Bound states of a waveguide link with two leads

· ↑ · A B C D E
← F G H · I · ·
· J · K · · · ·
L M N O P · · ·
Q · R · · · · ·

The lettered columns are 2, 1, 3, 1, 2, 3, 2 and 2 wide, and the rows, from the top, 1, 2, 1, 3 and 1 high. Each arrow continues its row or column to infinity. With hard walls, bound the eigenvalues λₙ of −∇² below the continuum.

Bounds are rounded outwards (lower ones down, upper ones up). Gaps and binding energies come from the printed numbers.

The leads are 1 and 2 wide, so the continuum's edge is π²/4 = 2.467401. Hersch's method gives each shared border its own number p, and adds p∫ψ² over that border to the energy on one side and −p∫ψ² on the other, which changes nothing in total. Each piece then separates into intervals with these Robin coefficients at their ends (∞ at walls), and λ₁ is at least the lowest piece's level. The table gives each interval's two coefficients and its ground state, with rounded constants and coordinates measured within the piece, and adds up the exact levels, each rounded down.

piece | x ends: ground state | y ends: ground state | level ≥
A | (∞, 2.99): sin(2.45x) | (−2.31, ∞): sinh(2.26(1−y)) | 6.023 − 5.109 = 0.914
B | (−2.99, 1.64): cosh(2.99(2−x) + 0.62) | (∞, ∞): sin(πy) | −8.941 + 9.869 = 0.928
C | (−1.64, 2.99): sinh(1.64(3−x) + 0.62) | (0.63, ∞): sin(1.89(1−y)) | −2.690 + 3.580 = 0.890
D | (−2.99, 2.99): exp(−2.99x) | (∞, ∞): sin(πy) | −8.941 + 9.869 = 0.928
E | (−2.99, ∞): sinh(2.99(2−x)) | (∞, ∞): sin(πy) | −8.940 + 9.869 = 0.929
F | (1.26, 1.22): cos(1.43x − 0.72) | (−1.09, 3): sinh(1.08(2−y) + 0.38) | 2.042 − 1.159 = 0.883
G | (−1.22, −1.18): cosh(1.26(3−x) − 1.7) | (∞, ∞): sin(πy/2) | −1.587 + 2.467 = 0.880
H | (1.18, ∞): sin(2.09(1−x)) | (−1.86, 2.31): sinh(1.86(2−y) + 1.1) | 4.349 − 3.459 = 0.890
I | (∞, ∞): sin(πx/3) | (∞, −0.63): sinh(0.453y) | 1.096 − 0.206 = 0.890
J | (∞, ∞): sin(πx) | (−2.99, 1.09): cosh(3.00(1−y) + 0.38) | 9.869 − 8.982 = 0.887
K | (∞, ∞): sin(πx) | (−2.99, 1.86): cosh(2.99(1−y) + 0.73) | 9.869 − 8.962 = 0.907
L | (∞, −0.41): sin(0.361x) | (1.48, ∞): sin(0.870(3−y)) | 0.130 + 0.756 = 0.886
M | (0.41, −0.3): sinh(0.112x + 0.28) | (∞, 2.99): sin(0.945y) | −0.013 + 0.893 = 0.880
N | (0.3, 0.39): cos(0.441x − 0.60) | (1.07, ∞): sin(0.828(3−y)) | 0.194 + 0.685 = 0.879
O | (−0.39, 0.63): sinh(0.0726(1−x) + 0.12) | (∞, 2.99): sin(0.945y) | −0.006 + 0.893 = 0.887
P | (−0.63, ∞): sinh(0.453(2−x)) | (∞, ∞): sin(πy/3) | −0.206 + 1.096 = 0.890
Q | (∞, ∞): sin(πx/2) | (∞, −1.48): sinh(1.26y) | 2.467 − 1.586 = 0.881
R | (∞, ∞): sin(πx/3) | (∞, −1.07): sinh(0.461y) | 1.096 − 0.213 = 0.883

The lead at F, with p = −1.26, has π²/4 − 1.26² ≥ 0.879 and the lead at F, with p = −3, has π² − 3² ≥ 0.869. So λ₁ ≥ 0.869.

Cutting off a lead 1.5 widths down with a Robin wall of coefficient κ leaves a tail that costs at least its threshold minus κ². So λₙ is at least the smaller of that and the cut region's n-th level, which finite elements bound by Lehmann–Goerisch. The same functions, with tails that decay at the rate κ, give upper bounds. Binding is the edge minus the upper bound.

n | widest lead's κ | lower | upper | binding/edge | gap/binding
1 | 1.226 | 0.963443 | 0.963455 | 61.0% | 0.00080%
2 | 1.008 | 1.45028 | 1.45031 | 41.2% | 0.0029%
3 | 0.7339 | 1.92863 | 1.92867 | 21.8% | 0.0074%
4 | 0.5635 | 2.14968 | 2.14975 | 12.9% | 0.022%
5 | 0.3386 | 2.35264 | 2.35271 | 4.65% | 0.061%

Neumann cuts at the arrows' tails (Robin ones in narrower leads) leave level 6 at or above 2.810, so exactly five levels lie below the edge. The maps give the trial probabilities in percent (uncertified), with the sign of ψ, or ± where both signs matter.

n = 1, with under 1% in the leads:
 ·  ·  · <1 <1 <1 <1 <1
 · <1 <1 <1  · <1  ·  ·
 · <1  · <1  ·  ·  ·  ·
 5 11 68  9  3  ·  ·  ·
<1  ·  4  ·  ·  ·  ·  ·

n = 2, with under 1% in the leads:
  ·   ·   ·  <1  <1  <1  <1  <1
  ·  <1  <1  <1   ·  <1   ·   ·
  ·  <1   ·  <1   ·   ·   ·   ·
+25 +21 ±20 −19 −14   ·   ·   ·
 +1   ·  <1   ·   ·   ·   ·   ·

n = 3, with under 1% in the leads:
  ·   ·   ·  <1  <1  <1  <1  <1
  ·  <1  <1  <1   ·  <1   ·   ·
  ·  <1   ·  <1   ·   ·   ·   ·
+26  +6 −24 +13 +27   ·   ·   ·
 +1   ·  −3   ·   ·   ·   ·   ·

n = 4, with under 1% in the leads:
  ·   ·   ·  <1  <1 +21  <1  <1
  ·  <1  <1  <1   · +79   ·   ·
  ·  <1   ·  <1   ·   ·   ·   ·
 <1  <1  <1  <1  <1   ·   ·   ·
 <1   ·  <1   ·   ·   ·   ·   ·

n = 5, with 40% in the leads:
  ·   ·   ·  <1  <1  <1  <1  <1
  · +31 +29  <1   ·  <1   ·   ·
  ·  <1   ·  <1   ·   ·   ·   ·
 <1  <1  <1  <1  <1   ·   ·   ·
 <1   ·  <1   ·   ·   ·   ·   ·